The lowest band of a two-dimensional electron in a reversing magnetic field

H = −∂²/∂x² + (−i∂/∂y − A(x))² + V(x) acts in the continuum plane. The field B = A′ is 2 for x < 0, 0 for 0 < x < 0.5, −0.5 for 0.5 < x < 1.5 and 1 for x > 1.5, and A(0) = 0. V is 0.5 for 0 < x < 0.5, and otherwise 0. Enclose E, the bottom of the spectrum.

Bounds are rounded outwards (lower ones down, upper ones up), and the least values of G and the parabolas' minima are rounded down. Gaps come from the printed numbers.

Here A = 2x, 0, −½x + 0.25 and x − 2 in turn. For ψ = e^(iky)f(x), the potential for f is (A − k)² + V, with lowest level E(k). The commutator of the two velocities gives H ≥ B + V ≥ −0.5. Keeping some kinetic energy, H ≥ −0.64∂²/∂x² + 0.6B + V, a potential with steps 1.2, 0.5, −0.3 and 0.6 whose spectrum starts above 0.427.

From above, take f = 4 + 3x − x² on −1 < x < 4, and 0 elsewhere.
x | ∫f² | ∫f′² | ∫Af² | ∫A²f²
−1 to 0 | 181/30 | 49/3 | −97/30 | 284/105
0 to 0.5 | 2629/240 | 19/6 | 0 | 0
0.5 to 1.5 | 8423/240 | 4/3 | −8891/960 | 21191/6720
1.5 to 4 | 625/12 | 125/6 | 1875/128 | 16875/896
The best k is ⟨A⟩ ≈ 0.0207, with energy 0.4000 + 0.2370 − 0.0004 + 0.0526 (the last from V), so E ≤ 0.690.

At k = −0.1, for any continuous F, expanding ∫(f′ + Ff)² ≥ 0 bounds E(k) by the least of G = F′ − F² + (A + 0.1)² + V.
x | F | G | least
below −0.5 | −0.54 + 1.6x | 1.3184 + 2.128x + 1.44x² | 0.532
−0.5 to −0.25 | −0.6 + 1.48x | 1.13 + 2.176x + 1.8096x² | 0.494
−0.25 to 0 | −0.65 + 1.28x | 0.8675 + 2.064x + 2.3616x² | 0.499
0 to 0.25 | −0.65 + 0.44x | 0.5275 + 0.572x − 0.1936x² | 0.527
0.25 to 0.5 | −0.61 + 0.28x | 0.4179 + 0.3416x − 0.0784x² | 0.498
0.5 to 0.75 | −0.83 + 0.72x | 0.1536 + 0.8452x − 0.2684x² | 0.509
0.75 to 1 | −0.74 + 0.6x | 0.1749 + 0.538x − 0.11x² | 0.516
1 to 1.25 | −0.66 + 0.52x | 0.2069 + 0.3364x − 0.0204x² | 0.522
1.25 to 1.5 | −0.56 + 0.44x | 0.2489 + 0.1428x + 0.0564x² | 0.515
1.5 to 1.75 | −0.74 + 0.56x | 3.6224 − 2.9712x + 0.6864x² | 0.524
1.75 to 2 | −0.88 + 0.64x | 3.4756 − 2.6736x + 0.5904x² | 0.490
2 to 2.25 | −1.04 + 0.72x | 3.2484 − 2.3024x + 0.4816x² | 0.506
2.25 to 2.5 | −1.04 + 0.72x | 3.2484 − 2.3024x + 0.4816x² | 0.496
2.5 to 2.75 | −1.04 + 0.72x | 3.2484 − 2.3024x + 0.4816x² | 0.502
2.75 to 3 | −0.93 + 0.68x | 3.4251 − 2.5352x + 0.5376x² | 0.518
above 3 | −1.59 + 0.9x | 1.9819 − 0.938x + 0.19x² | 0.877
So E(−0.1) ≥ 0.490, against an uncertified estimate of 0.574.

Outside −4.5 ≤ k ≤ 4, |A − k| ≥ 4 for 0 ≤ x ≤ 1.5. Any zero of A − k then has 2.5 magnetic lengths of uniform field on each side. Cut out with Neumann ends, that oscillator starts above 0.98|B|, and the potential is higher everywhere else, so E(k) ≥ 0.98. In between, E(k) − k² is a minimum of functions linear in k, so it's concave and lies above its chords. Fine step potentials bound E(k) at each node:
k | E(k) ≥ | parabola below E back to the last node (rounded) | its minimum
−4.5 | 1.999 | – | –
−3.2 | 1.998 | k² + 7.699231k + 16.395538 | 1.575 at −3.85
−2 | 1.937 | k² + 5.1492k + 8.2353 | 1.606 at −2.57
−0.7 | 0.834 | k² + 1.8515k + 1.6401 | 0.783 at −0.93
−0.2 | 0.579 | k² + 0.3900k + 0.6170 | 0.579 at −0.2
0 | 0.582 | k² + 0.2150k + 0.5820 | 0.570 at −0.11
0.3 | 0.677 | k² + 0.0167k + 0.5820 | 0.582 at 0
0.9 | 0.932 | k² − 0.7750k + 0.8195 | 0.669 at 0.39
2 | 0.999 | k² − 2.8391k + 2.6772 | 0.662 at 1.42
3 | 0.999 | k² − 5.0000k + 6.9990 | 0.749 at 2.50
4 | 0.999 | k² − 7.0000k + 12.9990 | 0.749 at 3.50
The weakest stretch, −0.2 to 0, gives E ≥ 0.570.

Finite elements at k = −0.111 give E ≤ 0.573636. Adding nodes where the bound is weakest, with each E(k) bounded to five places:
nodes | weakest k | lower | gap/max abs(B) | seconds
2 | −0.19 | −17 | 8.8 | 0.8
4 | 1.95 | −3.3 | 1.9 | 1
7 | −0.66 | 0.14 | 0.22 | 2
11 | −0.11 | 0.5706 | 0.0015 | 3
14 | −0.11 | 0.573587 | 2.5e-5 | 4
With 14 nodes, the parabolas stay above the unrounded upper bound outside [−0.13, −0.09], so any minimizing k lies there.

At k = −0.111, ⟨x⟩ ≈ 1.27, ⟨(A − k)²⟩ ≈ 0.177 and E″ ≈ 1.4, and the regions hold 0.07825, 0.12020, 0.40101 and 0.40054 of the state (uncertified). The band dips at least 0.426 below the bulk Landau level 1.